A moment bootstrap for the spinless t–V model on a chain with pentagons and three sites per cell at n = 1/3

Spinless fermions move on an infinite one-dimensional lattice with sites A, B and C in each cell. Each cell's bonds, with the far end's cell offset in brackets, are of three types:
  α: A–C
  β: B–C, B–A(1)
  γ: A–C(1)
Coordination numbers are 3 for A and C, and 2 for B.

  H = Σ_bonds [−t T_ij + V n_i n_j],

with T_ij = c†_i c_j + h.c. and n_i = c†_i c_i. Here t = 1 and V = 2. There are n = 1/3 fermions per site, or 1 per cell, and e is the ground-state energy per site. Which families of operators raise the lower bound on e most?

Bounds on e are rounded outwards (lower ones down, upper ones up). Gaps and percentages come from the rounded bounds.

For any operators O_a, the matrix ⟨O_a† O_b⟩ is positive semidefinite. The expectation values (moments) of a ground state averaged over the symmetries of H obey this. So the least energy of all symmetric moments that do, and that have the given density, is a lower bound, which a sum of squares certifies. Sites are named by position, so B1 is site B of cell 1. The equations of motion
  [c(A1), H] = −[c(B0) + c(C1) + c(C2)] + 2 [n(B0) + n(C1) + n(C2)] c(A1),
  [c(B0), H] = −[c(C0) + c(A1)] + 2 [n(C0) + n(A1)] c(B0)
suggest which O to try.

Positive density matrices on single bonds, kept throughout, give e ≥ −0.9107. At that optimum the amplitudes g = ⟨c†_i c_j⟩ around site A have Σg² = 2 × 0.394² + 0.289² ≈ 0.394, above Pauli's limit ⟨n⟩(1 − ⟨n⟩) = 0.394 × 0.606 ≈ 0.239. Operators are taken from windows: those of radius 0 to 5, counted in bonds, around the site B0 hold 1, 3, 7, 13, 17 and 21 sites. Taking as O every c_i and c†_i in the largest window gives −0.6164. With windows of radius 0, 1, 2, 3 and 5 this bound is −0.9107, −0.9107, −0.6564, −0.6248 and −0.6164.

Upper bounds come from trial states. Uncorrelated sites, filled at random, have energy 8/27. A Hartree–Fock state (densities that differ by up to 0.28 on equivalent sites) gives e ≤ −0.4848. Matrix-product states of bond dimension 16, 40 and 100 give e ≤ −0.5065, −0.5071 and −0.5072. A gap is the distance from a lower bound to −0.5072, relative to the energy 8/27 + 0.5072 ≈ 0.8035 gained over the uncorrelated sites.

Each round now tries every remaining family and keeps the best. One-site operators fill the window of radius 4, and the others that of radius 3, which has 15 bonds. Here a pair i, j is a bond; a triple i, j, k is any three connected sites; l is two bonds from i; ñ_i = n_i − ½. Adjoints are included. The 5-site ρ is the density matrix of the sites A0 B0 C0 A1 C1. A ground state also has ⟨[H, O]⟩ = 0, which is tried for number-conserving O of low degree whose equation needs no new moments. Trials above a size limit were skipped. Each entry is the rise of the rounded lower bound, in percent of the distance 0.1092 from −0.6164 to the upper bound, and 0 stands for anything under 0.05.
family | new moments at first | round 1 | round 2 | round 3 | round 4 | round 5
{n_i, c†_i c_j} | 132 | 0.1 | 1.2 | 0 | 0 | 0
c_i c_j | 31 | 0 | 0 | 0 | 0 | 0
ñ_i c_j | 211 | 60.3 | kept | kept | kept | kept
ñ_i ñ_j | 31 | 0 | 0 | 0 | 0 | 0
c†_i c_j c_k | 755 | 0 | 20.2 | kept | kept | kept
ñ_i ñ_j c_k | 841 | 10.8 | 18.8 | not tried | not tried | not tried
c_i c_j c_k | 116 | 0 | 0 | 0.4 | 0.3 | kept
c†_i c_l | 140 | 0 | 0 | 0 | 0 | 0
c_i c_l | 80 | 0 | 0 | 0 | 0 | 0.1
ñ_i c_l | 420 | 0 | 19.6 | not tried | not tried | not tried
5-site ρ | 69 | 26.5 | 6.8 | 0.8 | kept | kept
⟨[H, O]⟩ = 0 | 0 | no equations | 0.4 | 0.1 | 0.1 | 0.2
Once ñ_i c_j is in, the gain from c†_i c_j c_k grows from 0% to 20.2%. Once ñ_i c_j is in, the gain from ñ_i c_l grows from 0% to 19.6%. Most of what 5-site ρ offered in round 1 is also supplied by ñ_i c_j. Most of what 5-site ρ offered in round 2 is also supplied by c†_i c_j c_k.

In the ladder each row adds to those above it. The last columns are some uncertified means at one optimum. Sums and limits use their unrounded values.
added | moments | largest matrix | seconds for this solve alone | lower bound | gap | T_ij on α | n_i n_j on α | T_ij on β | n_i n_j on β | T_ij on γ | Σg² | Pauli's limit
bonds only | 8 | 2 | <0.1 | −0.9107 | 50% | 0.789 | 0.000 | 0.577 | 0.000 | 0.789 | 0.394 | 0.239
c_i | 43 | 21 | <0.1 | −0.6164 | 14% | 0.363 | 0.000 | 0.495 | 0.000 | 0.495 | 0.156 | 0.228
ñ_i c_j | 254 | 51 | 0.1 | −0.5506 | 5.4% | 0.304 | 0.019 | 0.524 | 0.008 | 0.387 | 0.129 | 0.216
c†_i c_j c_k | 1352 | 120 | 3 | −0.5285 | 2.7% | 0.282 | 0.028 | 0.539 | 0.014 | 0.371 | 0.127 | 0.211
5-site ρ | 1365 | 120 | 3 | −0.5276 | 2.5% | 0.282 | 0.028 | 0.539 | 0.014 | 0.370 | 0.127 | 0.211
c_i c_j c_k | 1410 | 120 | 3 | −0.5273 | 2.5% | 0.281 | 0.028 | 0.540 | 0.014 | 0.369 | 0.127 | 0.211
⟨[H, O]⟩ = 0 | 1410 | 120 | 3 | −0.5271 | 2.5% | 0.280 | 0.028 | 0.542 | 0.014 | 0.367 | 0.127 | 0.211

From the bound −0.5271 after round 5, leaving out c_i costs 0.0248; c†_i c_j c_k costs 0.0157; ñ_i c_j costs 0.0142; 5-site ρ costs 0.0009; c_i c_j c_k costs 0.0004; ⟨[H, O]⟩ = 0 costs 0.0002.

The gap 0.0199 of the best bound splits among the terms of H by the difference of their uncertified means:
term | coefficient per site | mean in the bound | in the best trial state | part of the gap
T_ij on α bonds | −1/3 | 0.2798 | 0.2600 | 0.0066
n_i n_j on α bonds | 2/3 | 0.0283 | 0.0294 | 0.0007
T_ij on β bonds | −2/3 | 0.5417 | 0.5767 | −0.0233
n_i n_j on β bonds | 4/3 | 0.0139 | 0.0179 | 0.0053
T_ij on γ bonds | −1/3 | 0.3667 | 0.2923 | 0.0248
n_i n_j on γ bonds | 2/3 | 0.0182 | 0.0269 | 0.0058

Result: −0.5271 ≤ e ≤ −0.5072, a gap of 2.5%. The best mean-field energy found, −0.4848, is too high by 0.0224 to 0.0423.